Quantum bond vibrations in a C₁₈H₁₄⁺ skeleton with one five-membered ring, one six-membered ring and one seven-membered ring

In a Su–Schrieffer–Heeger model without Coulomb terms, 17 π electrons in all, each of spin ½, move on 18 carbon atoms, bonded along 1–2–3–4–5–6–7–8–9–3, 7–13–14–15–16–17–18–14, 8–10–11–12–13. The one-electron matrix h has −t on each of the 20 bonds, and each t is the coordinate of its own untruncated oscillator, with the potential (t − 1)²/κ and the quantum ω. In units of an unstrained bond's hopping, κ = 0.6 and ω = 0.1. Enclose the ground energy E, counted from the free oscillators' zero-point energy.

Bounds are rounded outwards (lower ones down, upper ones up), and both terms of a bond's energy are rounded so as to lower it. The tables' gaps come from the printed numbers.

At t = 1, det(x + h) = (x² + x − 1)(x¹⁶ − x¹⁵ − 18x¹⁴ + 17x¹³ + 128x¹² − 113x¹¹ − 462x¹⁰ + 375x⁹ + 906x⁸ − 657x⁷ − 960x⁶ + 589x⁵ + 513x⁴ − 236x³ − 117x² + 27x + 9). The occupied Hückel levels are −2.423, −2.109, −1.831, −1.498, −1.278, −1.080, −0.770, −0.618, −0.421, the last singly, which give −23.635. A Lewis structure that doubles 1–2, 3–9, 4–5, 6–7, 8–10, 11–12, 13–14, 15–16, at t = 1.6, gives E ≤ −8·2.6 = −20.8.

At any geometry the electrons' energy is at least −tr|X| − μ, with X = h − μ, and tr|X| ≤ tr(A + XA⁻¹X)/2 for every matrix A > 0. That is quadratic in the t's, so H lies above a set of softened harmonic oscillators. For μ = 0 and a diagonal A, each atom adds −A/2. A bond gains −ct², with c the mean of 1/A on its two atoms, and its ground energy is −c/(1 − κc) + (ω/2)(√(1 − κc) − 1).
A = 2.1, as in McClelland's bound, gives E ≥ −18·1.05 − 20(0.6667 + 0.0078) = −32.39. Better, take A = 1.5 on the one atom with one bond, 2 on the twelve atoms with two bonds and 2.4 on the five atoms with three bonds:
one bond of type 1–2: c = 7/12, 1 − κc = 13/20, energy −0.8975 − 0.0097
seven bonds of type 2–2: c = 1/2, 1 − κc = 7/10, energy −0.7143 − 0.0082
nine bonds of type 2–3: c = 11/24, 1 − κc = 29/40, energy −0.6322 − 0.0075
three bonds of type 3–3: c = 5/12, 1 − κc = 3/4, energy −0.5556 − 0.0067
So E ≥ −(1·1.5 + 12·2 + 5·2.4)/2 − 1·0.9072 − 7·0.7225 − 9·0.6397 − 3·0.5623 = −32.1589.

From above, relaxing the bonds to t = 1 + κp, with p the bond order, moves the levels to −3.22, −2.84, −2.48, −2.06, −1.74, −1.49, −1.14, −0.97, −0.50, at an elastic cost of 4.389. From the unrounded levels, that determinant gives E ≤ −27.996, and mixing in states with one phonon and one electron–hole pair gives E ≤ −28.060 (40 ms). The tables give upper minus lower bound relative to the upper bound's gain over Hückel, here 4.425. The choice A = |X|, with μ at the Fermi level, makes the inequality exact at one geometry, but here μ lies on the half-filled level, so |X| is singular. The first two rows are worked above, and the last bound is a separate certificate with a full matrix A.
A | E ≥ | gap
a number | −32.39 | 98%
by number of bonds | −32.1589 | 93%
optimized (50 ms) | −28.458 | 9.0%

The optimized A leaves frequencies of 0.26 to 0.86 times ω. Against the determinant it loses 0.462, 32% of that in the potential's minimum and 68% in zero-point energy, while the phonon admixture gains 0.064. Uncertified:
bonds | relaxed t | mean t in the lower bound
1–2 | 1.55 | 1.55
2–3 | 1.22 | 1.22
3–4, 8–9 | 1.35 | 1.34
3–9 | 1.37 | 1.37
4–5 | 1.39 | 1.39
5–6 | 1.38 | 1.38
6–7 | 1.36 | 1.35
7–8 | 1.30 | 1.29
7–13 | 1.27 | 1.28
8–10 | 1.31 | 1.32
10–11 | 1.41 | 1.41
11–12 | 1.39 | 1.38
12–13 | 1.35 | 1.36
13–14 | 1.32 | 1.29
14–15, 14–18 | 1.28 | 1.29
15–16, 17–18 | 1.47 | 1.44
16–17 | 1.26 | 1.29

one change | range of relaxed t | E ≥, optimized A | E ≤ | gap
ω = 0.03 | as above | −28.227 | −28.016 | 4.8%
ω = 0.3 | as above | −29.022 | −28.166 | 19%
ω = 0.5 | as above | −29.520 | −28.252 | 27%
ω = 1 | as above | −30.641 | −28.420 | 46%
κ = 0.1 | 1.04 to 1.09 | −24.486 | −24.372 | 15%
κ = 0.2 | 1.08 to 1.18 | −25.290 | −25.109 | 12%
κ = 0.3 | 1.12 to 1.27 | −26.087 | −25.846 | 11%
κ = 1.2 | 1.39 to 2.13 | −33.209 | −32.509 | 7.9%
κ = 1.5 | 1.45 to 2.43 | −35.602 | −34.745 | 7.7%